Exactly solvable pieces for the spin-3/2 Heisenberg model on the dice lattice

Spins 3/2 sit on the infinite dice lattice (the dual of the tiling 3.6.3.6). Its 2D cell has three sites (A, B1, B2), and B1(1,0) is B1 shifted by (1,0) cells. Each cell's six bonds are equivalent, with J = 1: A–B1, A–B1(1,0), A–B1(0,1), A–B2, A–B2(−1,0), A–B2(0,−1).
H = Σ J Sᵢ·Sⱼ counts each bond once, with ħ = 1. Bound the ground-state energy per site, e.

Decimal bounds are rounded outwards (lower ones down, upper ones up). Gaps and percentages come from the printed numbers.

Let c be the mean of ⟨S·S⟩ over the bonds. There are 2 bonds per site, so e = 2c. An operator inequality on a small piece, averaged over its symmetry copies, constrains c in any state. Minimizing e under such constraints gives a lower bound. A piece's sites are numbered as listed, and a sum of spins shares its letter with its quantum number.

Single bonds allow −15/4 ≤ c ≤ 9/4, so e ≥ −15/2, with the optimum c = −15/4.

Stars.
(a) On the six-arm star {A, B1, B2, B1(1,0), B1(0,1), B2(−1,0), B2(0,−1)}, K = S₂+…+S₇ and T = S₁+K give S₁·K = (1/2)T(T+1) − (1/2)K(K+1) − 15/8, with minimum −15 at (K, T) = (9, 15/2) (next −27/2 at (8, 13/2), then −12 at (7, 11/2)). Its six bonds give 6c ≥ −15, which the last optimum's −45/2 violates.
By (a), e = (1/3)(6c) ≥ −5, now at c = −5/2.

Complete multipartite pieces.
(b) On the square {A, A(1,0), B2, B1(1,0)} (opposite corners first), K = S₁+S₂, L = S₃+S₄ and T = K+L give K·L = (1/2)T(T+1) − (1/2)L(L+1) − (1/2)K(K+1), with minimum −12 at (K, L, T) = (3, 3, 0) (next −11 at (3, 3, 1)). Its four bonds give 4c ≥ −12, which the last optimum's −10 satisfies.
They gain nothing, as c = −5/2 still satisfies the one inequality kept for these pieces.

Trial states give upper bounds.
Put B1 and B2 down and A up in every cell. Then 6 of 6 bonds are antiparallel, so c = −9/4 and e ≤ −9/2 = −4.5.
On each antiparallel bond, with i up and j down, now apply exp(−2iθ SˣᵢSʸⱼ), and write s = sin θ, u = cos θ. These gates commute, and a partner of spin S shortens a site's mean spin by u^(2S). Summing 2S over a site's partners gives m = 18 (A) and 9 (B1, B2). With g = uᵐ⁻¹, a gated bond's ⟨S·S⟩ is multiplied by gᵢgⱼ + s(gᵢ + gⱼ):
  c = −(9/4)u²⁵ − (9/4)su⁸ − (9/4)su¹⁷
At s = 0.08, c ≈ −2.42235 and e ≤ −4.8447.

Each row keeps the pieces above it, except in the last column. Gaps run from the exact fractions above to the −4.8447 of the gated state, relative to its magnitude.
pieces added | inequalities kept for these pieces (the strongest for each left side) | e ≥ | gap | e ≥ from these and single bonds
single bonds | 2 | −7.5000 | 55% | −7.5000
stars | 1 | −5.0000 | 3.2% | −5.0000
complete multipartite pieces | 1 | −5.0000 | 3.2% | −6.0000
The last column also rests on:
  for complete multipartite pieces, e = (1/2)(4c) ≥ −6

So −5.0000 ≤ e ≤ −4.8447.